Barta's bound for the XXZ model on a 17-site fragment of the honeycomb lattice

For 17 spins 1/2, H = Σ (SᵢˣSⱼˣ + SᵢʸSⱼʸ + 2 SᵢᶻSⱼᶻ) over 20 bonds: 1–2, 1–4, 2–5, 3–4, 3–7, 4–8, 5–6, 5–9, 6–10, 7–12, 8–9, 8–13, 9–14, 10–11, 10–15, 12–13, 13–16, 14–15, 14–17, 16–17. Bound the lowest energy E with total Sᶻ = 1/2, and the step from E to the lowest energy with Sᶻ = 3/2.

Bounds are rounded outwards (lower ones down, upper ones up) unless marked “about”, and the stars' minima are rounded down. Errors and the step's range come from the printed bounds.

Rotating the sublattice {1,3,5,8,10,12,14,16} by π about z (Marshall) makes every exchange element −1/2, so E ≥ min Hψ/ψ for any ψ > 0 on the 24,310 configurations with 8 spins down. If a counts antiparallel bonds, ψ = 1 has Hψ/ψ = 10 − 1.5a. As a is at most 20 and averages 20×2×8×9/(17×16) = 180/17, −20 ≤ E ≤ −5.882.

Take ψ = tᵃ with t = 1.55. Exchanging an antiparallel bond's spins adds −½t^(the change in a) to the diagonal energy. The worst configuration at each a:
a | configurations | down spins of the worst | Hψ/ψ
20 | 1 | {1,3,5,8,10,12,14,16} | −10 − ½(5t⁻² + 10t⁻³ + 5t⁻⁴) ≥ −12.817
19 | 1 | {2,4,6,7,9,13,15,17} | −9 − ½(2t⁻¹ + 4t⁻² + 8t⁻³ + 5t⁻⁴) ≥ −11.985
18 | 12 | {2,3,5,8,10,12,14,16} | −8 − ½(t² + 2t⁻¹ + 6t⁻² + 6t⁻³ + 3t⁻⁴) ≥ −12.161
17 | 55 | {1,3,6,8,10,12,14,16} | −7 − ½(t³ + 2 + t⁻¹ + 5t⁻² + 6t⁻³ + 2t⁻⁴) ≥ −12.204
16 | 177 | {1,3,5,9,10,12,14,16} | −6 − ½(t⁴ + 8t⁻¹ + 5t⁻² + 2t⁻³) ≥ −12.776
15 | 573 | {2,4,6,7,8,13,15,17} | −5 − ½(t⁴ + 10t⁻¹ + 4t⁻²) ≥ −11.945
14 | 1363 | {1,3,5,9,11,12,14,16} | −4 − ½(t⁴ + t² + 2t + 6t⁻¹ + 4t⁻²) ≥ −12.406
13 | 2460 | {1,3,4,6,10,12,14,16} | −3 − ½(t⁴ + t³ + t² + 3 + 3t⁻¹ + 2t⁻² + 2t⁻³) ≥ −12.102
12 | 3666 | {2,3,5,9,11,12,14,16} | −2 − ½(t⁴ + t³ + 2t² + 2t + 3t⁻¹ + 3t⁻²) ≥ −12.293
11 | 4239 | {2,5,7,8,9,10,13,16} | −1 − ½(2t⁴ + 2t² + 2t + 1 + t⁻¹ + 2t⁻² + t⁻³) ≥ −12.098
10 | 4115 | {2,3,5,7,9,11,14,16} | −½(t⁴ + 2t³ + 3t² + 2t + t⁻¹ + t⁻²) ≥ −12.295
9 | 3440 | {2,5,7,8,9,11,13,16} | 1 − ½(2t⁴ + t³ + 3t² + t + 1 + t⁻²) ≥ −11.721
8 | 2366 | {1,4,6,8,10,12,13,15} | 2 − ½(t⁴ + 4t³ + 3t²) ≥ −11.938
7 | 1211 | {1,2,5,7,9,12,14,15} | 3 − ½(t⁴ + 5t³ + t²) ≥ −10.397
6 | 465 | {3,4,5,6,8,9,10,11} | 4 − ½(2t⁴ + 3t³ + t²) ≥ −8.560
5 | 136 | {1,2,4,5,8,9,14,15} | 5 − ½(t⁴ + 4t³) ≥ −5.334
4 | 25 | {1…7,12} | 6 − ½(2t⁴ + 2t³) ≥ −3.496
3 | 5 | {1,2,3,4,7,8,12,13} | 7 − ½(t⁴ + 2t³) ≥ 0.390
So E ≥ −12.817. Raising t worsens the row a = 16, and lowering it a = 20. Numerically, those values of a hold 7.0% and 54% of the true state's weight.

For comparison, a star of d bonds with Sᶻ = m has its lowest level at −Δ/4 − ½√((d+1)²/4 + (Δ² − 1)m²) if |m| ≤ (d − 1)/2, where Δ = 2 is the zz coupling. Its polarized states, at Δd/4, lie higher. H is the sum of the stars of 2 and 3 bonds around {1,3,5,8,10,12,14,16}, with the minima −0.5 − ½√(1.5² + 3×0.5²) and −0.5 − ½√(2² + 3×1²), so E ≥ −4×1.367 − 4×1.823 = −12.76.

The eigenvector certifies −11.68246 ≤ E ≤ −11.68245. Barta's and Rayleigh's bounds, each optimized, with parameters counted after symmetry and errors relative to that upper end:
  tᵃ (1 parameter): −12.794 (9.5%) and −10.841 (7.2%)
  a factor per bond and site (21 parameters, 0.4 s): −12.198 (4.4%) and −11.329 (3.0%)
  + pairs at distance 2 (38 parameters, 0.7 s): −12.059 (3.2%) and −11.573 (0.94%)
  + all pairs (75 parameters, 3 s): −11.888 (1.8%) and −11.618 (0.55%)
Rayleigh's best t is about 2.253, and at its unrounded value Barta's bound is about −41.8.

With 7 spins down, such functions give [−10.805, −10.342]. So by them alone the step lies between −10.805 + 11.618 = 0.813 and −10.342 + 11.888 = 1.546. That sector's eigenvector certifies [−10.42143, −10.42142], and the two eigenvectors narrow the difference to [1.26102, 1.26104].